Stacking of close-packed layers, with V₂, V₃ and V₄

An infinite stack of close-packed layers has each layer in position A, B or C, unlike the one below. Let δₖ be 1 if layers i − k and i have the same position, and 0 otherwise. The energy is the sum over i of w = V₂δ₂ + V₃δ₃ + V₄δ₄. Bound the least energy per layer, E₀, over all sequences, for (V₂, V₃, V₄) = (1, 3, 1), (3, 5, 4) and (3, 1, 3).

Call a layer h if its two neighbours have the same position, and c otherwise. Then δ₂ = 1 after h, δ₃ = 1 after cc and δ₄ = 1 after chc, hch or hhh. A sequence is a walk v → v′ on 4 states, the last two symbols, and w(x) is the cost of appending x. For any function u, u(v′) − u(v) telescopes, so E₀ ≥ min [w + u(v′) − u(v)] over all steps. Any cycle's mean cost is an upper bound, and the best u reaches the minimum mean cycle.

For (1, 3, 1), no step is cheaper than appending c to hh, so E₀ ≥ 0.

v | w(c) | w(h)
cc | 3 | 1
ch | 1 | 1
hc | 3 | 2
hh | 0 | 2

Write the state as ab, with c = +1 and h = −1. A linear program finds the best polynomial u of each degree.
Karp's algorithm finds the cycle (chh) = 9R, which gives E₀ ≤ 1. Gaps are relative to the full range of the energy per layer, from the minimum to the maximum mean cycle, 2.
Degree 1, 2 coefficients: u = b/4 gives E₀ ≥ 1/2, a gap of 25%.
Degree 2, 3 coefficients: u = (−a − ab)/2 gives E₀ ≥ 1. Then no excess Δ = w + u(v′) − u(v) − 1 is negative:

v | u | Δ(c) | Δ(h)
cc | −1 | 2 | 1
ch | 0 | 1 | 0
hc | 1 | 0 | 0
hh | 0 | 0 | 1

Δ vanishes along hh → hc → ch → hh, which repeats (chh), the polytype 9R with layers ABCBCACAB, so E₀ = (2V₂ + V₄)/3 = 1. No other cycle ties. A cheapest fault, …(chh) h (chh)…, pays 1 on hh → hh. Now vary V₃ alone. As E₀ is concave, certificates at the crossings and limits (not shown) prove the whole table.

a ground state | E₀ | range
(c) = 3C | V₃ | V₃ ≤ 2/3
(cchh) = 12R | (2 + V₃)/4 | 2/3 ≤ V₃ ≤ 2
(chh) = 9R | 1 | V₃ ≥ 2

For (3, 5, 4), no step is cheaper than appending c to hh, so E₀ ≥ 0.

v | w(c) | w(h)
cc | 5 | 3
ch | 4 | 3
hc | 5 | 7
hh | 0 | 7

Karp's algorithm finds the cycle (cchh) = 12R, which gives E₀ ≤ 11/4. Gaps are relative to the full range, 17/4.
Degree 1, 2 coefficients: u = 3b/4 gives E₀ ≥ 3/2, a gap of 29%.
Degree 2, 3 coefficients: u = (6b − 4a − 5ab)/8 gives E₀ ≥ 11/4. Then no excess Δ = w + u(v′) − u(v) − 11/4 is negative:

v | u | Δ(c) | Δ(h)
cc | −3/8 | 9/4 | 0
ch | −5/8 | 15/4 | 0
hc | 15/8 | 0 | 7/4
hh | −7/8 | 0 | 17/4

Δ vanishes along hh → hc → cc → ch → hh, which repeats (cchh), the polytype 12R with layers ABCACABCBCAB, so E₀ = (2V₂ + V₃)/4 = 11/4. No other cycle ties. A cheapest fault, …(cchh) chh (cchh)…, pays 7/4 on hc → ch. Now vary V₃ alone.

a ground state | E₀ | range
(c) = 3C | V₃ | V₃ ≤ 2
(cchh) = 12R | (6 + V₃)/4 | 2 ≤ V₃ ≤ 22/3
(chh) = 9R | 10/3 | V₃ ≥ 22/3

For (3, 1, 3), no step is cheaper than appending c to hh, so E₀ ≥ 0.

v | w(c) | w(h)
cc | 1 | 3
ch | 3 | 3
hc | 1 | 6
hh | 0 | 6

Degree 1, 2 coefficients: u = b/2 gives E₀ ≥ 1. Then no excess Δ = w + u(v′) − u(v) − 1 is negative:

v | u | Δ(c) | Δ(h)
cc | 1/2 | 0 | 1
ch | −1/2 | 3 | 2
hc | 1/2 | 0 | 4
hh | −1/2 | 0 | 5

Δ vanishes along cc → cc, which repeats (c), the polytype 3C with layers ABC, so E₀ = V₃ = 1. No other cycle ties. A cheapest fault, …(c) hhcc (c)…, pays 1 on cc → ch and 2 on ch → hh, or 3 in all. Now vary V₃ alone.

a ground state | E₀ | range
(c) = 3C | V₃ | V₃ ≤ 2
(cchh) = 12R | (6 + V₃)/4 | 2 ≤ V₃ ≤ 6
(chh) = 9R | 3 | V₃ ≥ 6